Electrons at fillings 1/6, 3/10 and 1/2 of a Landau level that is 75% n = 1 and 25% n = 0, near a weaker dielectric

Spin-polarized electrons on the infinite plane are confined to a Landau level that is 75% n = 1 and 25% n = 0, with ν particles per flux quantum. Lengths are in magnetic lengths ℓ, and energies in e²/ℓ. A half-space with 0.25 times the host's permittivity begins at distance 0.4, which gives each unit charge an image 0.6. The pair potential is v(r) = 1/r + 0.6/√(r² + 0.64), with transform v̂(k) = 2π(1 + 0.6 exp(−0.8k))/k. The level's form factor is F = 1 − (3/8)x, with x = k². We bound ε, the least interaction energy per particle less the uniform mean field, in this projected model.

Bounds are rounded outwards: lower ones and their terms down, and upper ones (the trial states' energies) up. Gaps and percentages come from the printed numbers.

The guiding centres Rⱼ have a structure factor s = ⟨|Σⱼ exp(ik·Rⱼ)|²⟩/N ≥ 0, averaged over angles and without the mean density's peak. Write x = k² and [f] = ∫s f exp(−x/2) dx. A particle has on average aₘ = 2ν − 2(−1)ᵐ + [Lₘ] ≥ 0 partners of relative angular momentum m, with Laguerre's Lₘ(x). The statistics make aₘ = 0 for even m. With U = (1 − (3/8)x)² v̂/(4π), ε = ε₀ + [U]/2, where ε₀ = −½∫U exp(−x/2) dx = −0.58390, rounded down. Since s ≥ 0, any W ≤ U has [W] ≤ [U]. A certificate is a W whose moment the constraints bound from below. Interval arithmetic proves each inequality for all x > 0.

Those are the pair constraints. For three-fermion operators O, ⟨O†O + OO†⟩ ≥ 0 gives matrix conditions on the same unknowns. T2 is for a pair with odd m and a hole with angular momentum j about it, up to some m + j. Its diagonal is aₘ/4 + [ψ] ≥ 1, where ψ = 2(i!/(i + l)!) xˡ Lᵢ⁽ˡ⁾(x)² exp(−x/2), i = min(m, j) and l = |m − j|. T1 is for three particles, up to some total angular momentum, and starts with 3a₁ + a₃ ≥ 16 − 16/(3ν).

ν = 1/6.
W = 0.3547L₀ + 0.1903L₁ + 0.1432L₂ + 0.0508L₃ + 0.0185L₄ + 0.0059L₅ = 0.7634 − 0.7326x + 0.4656x²/2 − 0.1838x³/6 + 0.048x⁴/24 − 0.0059x⁵/120 ≤ U

x | 0.5 | 1 | 1.4 | 2 | 5.3 | 7 | 13.3
U | 0.6259 | 0.2480 | 0.1175 | 0.0264 | 0.2319 | 0.5351 | 2.251
W | 0.4516 | 0.2349 | 0.1174 | 0.0148 | 0.2319 | 0.5108 | 2.250

So [W] = 0.5388 − 1.5268ν + 0.1903a₁ + 0.0508a₃ + 0.0059a₅, and ε ≥ −0.58390 + 0.14216 = −0.44174.

ν = 3/10. Use T2 for m = 1 and j = 2, with ψ = x(2 − x)² exp(−x/2). The optimum with pair constraints alone violates it, with a₁/4 + [ψ] = 0.909.
W = 0.1755L₀ + 0.08485L₁ + 0.0631L₂ + 0.0056L₃ + 0.0306ψ = 0.32905 − 0.22785x + 0.0799x²/2 − 0.0056x³/6 + 0.0306ψ ≤ U

x | 0.5 | 1 | 2.2 | 4 | 6.4 | 12.5
U | 0.6259 | 0.2480 | 0.0122 | 0.0701 | 0.4181 | 1.991
W | 0.2518 | 0.1588 | 0.0121 | 0.0634 | 0.4170 | 1.982

So [W] = 0.3269 − 0.6581ν + 0.0772a₁ + 0.0056a₃ + 0.0306(a₁/4 + [ψ] − 1), and ε ≥ −0.58390 + 0.06473 = −0.51917.

ν = 1/2. Use T2 for m = 1 and j = 3, with ψ = (1/3)x²(3 − x)² exp(−x/2). The optimum with pair constraints alone violates it, with a₁/4 + [ψ] = 0.810.
W = 0.1044L₀ + 0.04275L₁ + 0.0546L₂ + 0.0134L₃ + 0.0102ψ = 0.21515 − 0.19215x + 0.0948x²/2 − 0.0134x³/6 + 0.0102ψ ≤ U

x | 0.5 | 1 | 2 | 3.2 | 5 | 7 | 10 | 15
U | 0.6259 | 0.2480 | 0.0264 | 0.0128 | 0.1884 | 0.5351 | 1.253 | 2.836
W | 0.1348 | 0.0764 | 0.0076 | 0.0127 | 0.1881 | 0.5072 | 0.9126 | 0.5213

So [W] ≥ 0.0722 + 0.0102(a₁/4 + [ψ] − 1) + 0.0134(3a₁ + a₃ − 16/3), and ε ≥ −0.5839 + 0.0361 = −0.5478.

Upper bounds come from Hartree–Fock states. Uniform occupation gives νε₀, and each density wave adds its direct energy less its exchange.

State | ν = 1/6 | ν = 3/10 | ν = 1/2
uniform occupation | −0.0973 | −0.1751 | −0.291
stripes | −0.3531 (period 5.6) | −0.4249 (period 4.7) | −0.480 (period 4.4)
triangular Wigner crystal | −0.4145 | −0.4687 | −0.490
triangular crystal of 2-particle bubbles | −0.2815 | −0.4163 | −0.488
triangular crystal of 3-particle bubbles | – | −0.3436 | −0.470

Optimized lower bounds follow, first from the pair constraints up to a given m, and last with one group of them left out.

Constraints | ν = 1/6 | ν = 3/10 | ν = 1/2 | Time
s ≥ 0 alone | −0.5839 | −0.5839 | −0.584 | –
m ≤ 1 | −0.5808 | −0.5839 | −0.584 | 0.07 s
m ≤ 3 | −0.4631 | −0.5232 | −0.557 | 0.09 s
m ≤ 5 | −0.4417 | −0.5220 | −0.552 | 0.09 s
m ≤ 7 | −0.4359 | −0.5209 | −0.551 | 0.1 s
m ≤ 11 | −0.4349 | −0.5205 | −0.551 | 0.1 s
m ≤ 15 | −0.4347 | −0.5202 | −0.551 | 0.2 s
m ≤ 19 | −0.4345 | −0.5201 | −0.551 | 0.2 s
pairs and T1 to 15 | −0.4345 | −0.5201 | −0.538 | 0.2 s
pairs and T2 to 4 | −0.4345 | −0.5182 | −0.550 | 0.1 s
pairs and T2 to 10 | −0.4343 | −0.5080 | −0.536 | 0.4 s
pairs and T1 to 15 and T2 to 16 | −0.4339 | −0.5040 | −0.533 | 1.7 s
m ≤ 19 without the statistics' zeros | −0.4346 | −0.5210 | −0.555 | –
m ≤ 19 without aₘ ≥ 0 | −0.5288 | −0.5376 | −0.551 | –

With gaps relative to the best trial state's gain over uniform occupation:
At ν = 1/6, −0.4339 ≤ ε ≤ −0.4145 (6.1%); T1 and T2 close 3.0% of the gap that pairs leave.
At ν = 3/10, −0.5040 ≤ ε ≤ −0.4687 (12%); T1 and T2 close 31% of the gap that pairs leave.
At ν = 1/2, −0.533 ≤ ε ≤ −0.490 (22%); T1 and T2 close 30% of the gap that pairs leave.

The first amplitudes at the relaxations' optima are uncertified, and 0 means under 0.0005.

m | 1 | 3 | 5 | 7
pseudopotential Vₘ | 0.703 | 0.473 | 0.362 | 0.304
ν = 1/6: aₘ with pair constraints | 0 | 0 | 0 | 0
with T1 and T2 | 0 | 0 | 0 | 0
in the best trial state | 0.002 | 0.05 | 0.29 | 0.81
ν = 3/10: aₘ with pair constraints | 0 | 0 | 3.73 | 2.56
with T1 and T2 | 0 | 0.81 | 2.49 | 1.29
in the best trial state | 0.17 | 1.05 | 1.92 | 1.68
ν = 1/2: aₘ with pair constraints | 0.36 | 3.58 | 3.32 | 0
with T1 and T2 | 0.73 | 3.14 | 2.02 | 1.28
in the best trial state | 1.18 | 2.57 | 1.99 | 1.50